Bending LiHeH⁵⁺

In shape I: Nuclei 1–3, of charges 3, 2, 1, are fixed in the xy plane with R₁₂ = 1.6, R₂₃ = 1.6 and an angle of 60° at 2, which the x axis bisects. The angle opens to 90° in II, 120° in III, 150° in IV and 170° in V. An electron in ℝ³ has H = −½Δ − Σ Zᵢ/rᵢ in atomic units, Zᵢ being the 3 charges and rᵢ its distances to them. How do I, II, III, IV and V rank by the ground energy E, and by E + U with the nuclear repulsion U?

Bounds are rounded outwards (lower ones down, upper ones up). Differences and the percentage come from the printed bounds.

First, each one's point group, its repulsion, and the upper bound from an atomic orbital exp(−Zᵢrᵢ) on the best site:
I (Cs): U = 11/1.6 = 6.875. Site 1 feels the potential 3/1.6 ≈ 1.88, and gives E ≤ −6.37.
II (Cs): U = 8/1.6 + 3/√5.12 is in [6.32582, 6.32583]. Site 1 feels the potential 2/1.6 + 1/2.26 ≈ 1.69, and gives E ≤ −6.19.
III (Cs): U = 8/1.6 + 3/√7.68 is in [6.08253, 6.08254]. Site 1 feels the potential 2/1.6 + 1/2.77 ≈ 1.61, and gives E ≤ −6.11.
IV (Cs): U = 8/1.6 + 3/3.090963 is in [5.97057, 5.97058]. Site 1 feels the potential 2/1.6 + 1/3.09 ≈ 1.57, and gives E ≤ −6.07.
V (Cs): U = 8/1.6 + 3/3.187823 is in [5.94108, 5.94109]. Site 1 feels the potential 2/1.6 + 1/3.19 ≈ 1.56, and gives E ≤ −6.06.

By Lieb's monotonicity theorem, E can't fall if none of the 3 distances shrinks.
E(I) ≤ E(II): going from one to the other stretches R₁₃ from 1.6 to 2.26.
E(II) ≤ E(III): going from one to the other stretches R₁₃ from 2.26 to 2.77.
E(III) ≤ E(IV): going from one to the other stretches R₁₃ from 2.77 to 3.09.
E(IV) ≤ E(V): going from one to the other stretches R₁₃ from 3.09 to 3.19.

Write E = −k²/2. Relative to −½Δ + k²/2, each k/rᵢ has the eigenvalue 1/n on the nth shell of Sturmians (hydrogen orbitals with exponent k) about its site. Raising these to 1/(N+1) past shell N can only strengthen the attraction, and dropping them only weaken it, so finite matrices enclose E (Birman–Schwinger). The table has these enclosures, and how many of the 10 pairs they order.
N | I | II | III | IV | V | by E | by E+U | time
2 | [−8.02, −4.82] | [−8.02, −4.72] | [−8.02, −4.71] | [−8.02, −4.71] | [−8.02, −4.71] | 0 | 0 | 0.1 s
4 | [−6.79, −5.90] | [−6.70, −5.59] | [−6.69, −5.47] | [−6.69, −5.44] | [−6.69, −5.44] | 0 | 0 | 0.1 s
6 | [−6.56, −6.20] | [−6.41, −5.97] | [−6.36, −5.83] | [−6.35, −5.76] | [−6.34, −5.74] | 0 | 3 | 0.3 s
8 | [−6.49, −6.31] | [−6.32, −6.09] | [−6.26, −5.98] | [−6.23, −5.93] | [−6.23, −5.91] | 3 | 4 | 0.8 s
12 | [−6.444, −6.377] | [−6.264, −6.179] | [−6.19, −6.08] | [−6.16, −6.04] | [−6.15, −6.03] | 6 | 7 | 8.0 s

N = 12 leaves open III/IV, III/V, IV/V in E + U. The ground state is invariant under its point group, and the same shells give a floor ρ under the second invariant level. So an invariant Gaussian trial function with variance σ² has Temple's E ≥ ⟨H⟩ − σ²/(ρ − ⟨H⟩).
III: 246 functions (5.6 s) give E ≤ ⟨H⟩ ≤ −6.147692 and σ² ≤ 0.000730; with ρ = −4.43, E(III) ≥ −6.147692 − 0.000730/1.717692 ≥ −6.14812.
IV: 246 functions (5.3 s) give E ≤ ⟨H⟩ ≤ −6.109737 and σ² ≤ 0.000739; with ρ = −4.41, E(IV) ≥ −6.109737 − 0.000739/1.699737 ≥ −6.11018.
V: 246 functions (6.1 s) give E ≤ ⟨H⟩ ≤ −6.099737 and σ² ≤ 0.000722; with ρ = −4.41, E(V) ≥ −6.099737 − 0.000722/1.689737 ≥ −6.10017.

With the best bounds above, the differences in E are II − I in [0.11, 0.26], III − II in [0.041, 0.117], IV − III in [0.03751, 0.03839] and V − IV in [0.00956, 0.01045]. So I < II < III < IV < V. The widest enclosure is 27% of the least difference between I and V, 0.27683. The differences in E + U are IV − V in [0.01903, 0.01994], III − IV in [0.07356, 0.07446], II − III in [0.126, 0.202] and I − II in [0.29, 0.44]. So V < IV < III < II < I.